Bose–Hubbard model on the square lattice at fixed chemical potential: moment bootstrap

Each site of the infinite square lattice holds any number of bosons, n = b†b. A site has 4 neighbours.
H = −Σ_⟨ij⟩ (b_i†b_j + h.c.) + 15 Σ n_i(n_i − 1) − 6 Σ n_i.
Bound e, the lowest energy per site over all particle numbers.

Bounds and proved ranges are rounded outwards (lower ends down, upper ends up). Gaps come from the rounded bounds.

For a first lower bound, dropping (b_i − b_j)†(b_i − b_j) ≥ 0 from every bond leaves 15n(n − 1) − 10n on each site. For n = 0, 1, 2, … this convex function starts 0, −10, 10, 60, so e ≥ −10.

Trial states give the upper bounds −5.999 from a mean-field product with ⟨n⟩ = 1.00 and |⟨b⟩| = 0.001; −6.134 from a product of clusters of 4 sites. A pair gas starts from n = 1 everywhere, with energy −6. Exciting a bond to the normalized first-order correction to its two sites costs Δ = 30, with matrix element τ = 2. Let ψ be the square root of a distribution that excites disjoint bonds with weight y² each, y = 0.065. As ψ ≥ 0 and no off-diagonal element of H is positive, other hops can be dropped, and a bond that is excited with probability w adds at most w(Δ − 2τ/y). The monomer–dimer recursion gives w ≥ 0.004104. With 2 bonds per site that adds at most −0.258, so e ≤ −6.258.

The bootstrap works with the moments of a large periodic lattice's ground state, which stays a ground state when averaged over the space group, complex conjugation and the global phase. Let 1 be a neighbour of site 0, and average over the choices. Then
e = −6⟨n⟩ + 15⟨b†²b²⟩ − 4⟨b₀†b₁⟩.
Minimizing this under constraints that the ground state obeys gives a lower bound. For any operators O, the matrix ⟨O†O′⟩ is positive (positivity), and ⟨[H, O]⟩ = 0 (stationarity). As no O can lower the energy, the matrix G(O, O′) = ½⟨O†[H, O′] + O′†[H, O]⟩ is positive too (stability). For example,
G(b, b) = 6⟨n⟩ − 30⟨b†²b²⟩ + 4⟨b₀†b₁⟩
G(b†, b†) = −6 + 54⟨n⟩ + 30⟨b†²b²⟩ − 4⟨b₀†b₁⟩
G(n, n) = 4⟨b₀†b₁⟩
G(b², b²) = −18⟨b†²b²⟩ − 60⟨b†³b³⟩ + 8⟨b₀†²b₀b₁⟩
G(b†b², b†b²) = −24⟨b†²b²⟩ − 84⟨b†³b³⟩ − 30⟨b†⁴b⁴⟩ + 8⟨b₀†²b₀b₁⟩ + 4⟨b₀†³b₀²b₁⟩
G(b†², b†²) = 36 + 432⟨n⟩ + 378⟨b†²b²⟩ + 60⟨b†³b³⟩ − 16⟨b₀†b₁⟩ − 8⟨b₀†²b₀b₁⟩
G(b, b†b²) = −24⟨b†²b²⟩ − 30⟨b†³b³⟩ + 4⟨b₀†²b₀b₁⟩

The first rung is positivity for the operators 1, b₀², b₀³, and b, b† and n on site 0 and its 4 neighbours. Later rungs add stationarity and stability, which grow with the moments in use, and these groups of operators with their adjoints (not counting any that the first rung has):
hops (8 operators): b_i†b_j, n_j on bonds at site 0
far (40 operators): b within three steps
two-step (28 operators): b_i†b_k for two-step paths that contain site 0
cubics (42 operators): b_i, n_i b_i, n_i b_j, b_i†b_j² on the hops' bonds
pairs (17 operators): b_i², b_i b_j there
quartics (25 operators): b_i†²b_i², b_i†²b_i b_j, n_i n_j there
integers: ⟨O†(n₀ − m)(n₀ − m − 1)O′⟩ is positive, for m = 0…3 and O of degree 2 or less
Each dual certificate is checked in interval arithmetic. Its residual is controlled by a priori bounds ⟨b†ᵏbᵏ⟩ ≤ 1.4, 0.45, 0.12, 0.047, … for k = 1, 2, …, which follow from G(bᵏ, bᵏ) ≥ 0.

Each row keeps the earlier constraints. Where there was a choice, the first column shows the gap that each candidate would leave, and the best was taken. Gaps to −6.258 are relative to the size of the best trial state's retained hopping energy, which is 0.505.
gap if added | added | moments | largest matrix | e ≥ | gap | seconds (other candidates excluded)
– | first rung | 9 | 6 | −10.001 | 741% | 0.02
– | stationarity and stability | 14 | 6 | −10.001 | 741% | 0.03
hops 210%, far 741%, two-step 455%, cubics 47%, pairs 741%, quartics 741%, integers 739%* | cubics | 56 | 26 | −6.496 | 47% | 0.09
hops 47%, far 26%, two-step 46%, pairs 41%, quartics 47%, integers 34% | far | 110 | 46 | −6.387 | 26% | 0.2
hops 26%, two-step 26%, pairs 14%, quartics 25%, integers 13% | integers | 146 | 46 | −6.324 | 13% | 0.4
hops 13%, two-step 13%, pairs 13%, quartics 13% | pairs | 169 | 46 | −6.323 | 13% | 1
hops 13%*, two-step 13%, quartics 13% | quartics | 194 | 46 | −6.322 | 13% | 0.5
hops 12%, two-step 12% | hops | 541 | 46 | −6.320 | 12% | 3
– | two-step | 592 | 67 | −6.315 | 11% | 3
The last rung has 66 stationarity equations. Its gap is 75% without stability, 18% without cubics, 17% without far, 13%* without quartics, 12% without hops, 12% without two-step, 12% without integers, 12% without stationarity and still 11% without pairs. An asterisk means that the solver stalled short of the optimum, and the entry is the best that was certified with those constraints or some of them.

Some optimal moments of the first and last rungs follow. They are uncertified, and quantities at an optimum use their unrounded values. Extremizing a moment on the last rung, with the energy held below the best trial state's, proves a range for it. A dash marks a first-rung moment that isn't in e.
moment | first rung | last rung | proved range
⟨n⟩ | 1.000 | 0.987 | 0.941 to 1.003
⟨b†²b²⟩ | 0.000 | 0.024 | 0.015 to 0.030
⟨b₀†b₁⟩ | 1.00 | 0.19 | 0.12 to 0.26
⟨n₀n₁⟩ | – | 0.97 | 0.87 to 1.00
⟨b†³b³⟩ | – | 0.00024 | 0.00000 to 0.00047
At the last optimum, G(b, b†b²)² ≤ G(b, b) G(b†b², b†b²) reads 0.230² ≤ 5.96 × 0.113. The bounds leave open whether the density is exactly 1. Maximizing e under the same constraints, with no trial state, gives e ≤ −6.122. In all, −6.315 ≤ e ≤ −6.258. Fitted to the last rung's moments, the operator A ≈ b₀ + 20.6n₀b₀ − 1.52 Σ_j b_j + 0.13n₀ Σ_j b_j − 0.91 Σ_j n_j b_j has ⟨A†A⟩ = 0.065 before rounding, against 0.99 for its first term alone, so its square is a nearly tight constraint.

With stationarity, stability, cubics, far and integers added, at other chemical potentials:
coefficient of Σ n | e ≥ | trial state's e | ⟨n⟩
3/2 | −0.67 | −0.49 | 0.26 to 0.57
−27/2 | −13.815 | −13.758 | 0.991 to 1.012
−21 | −21.43 | −21.25 | 0.99 to 1.22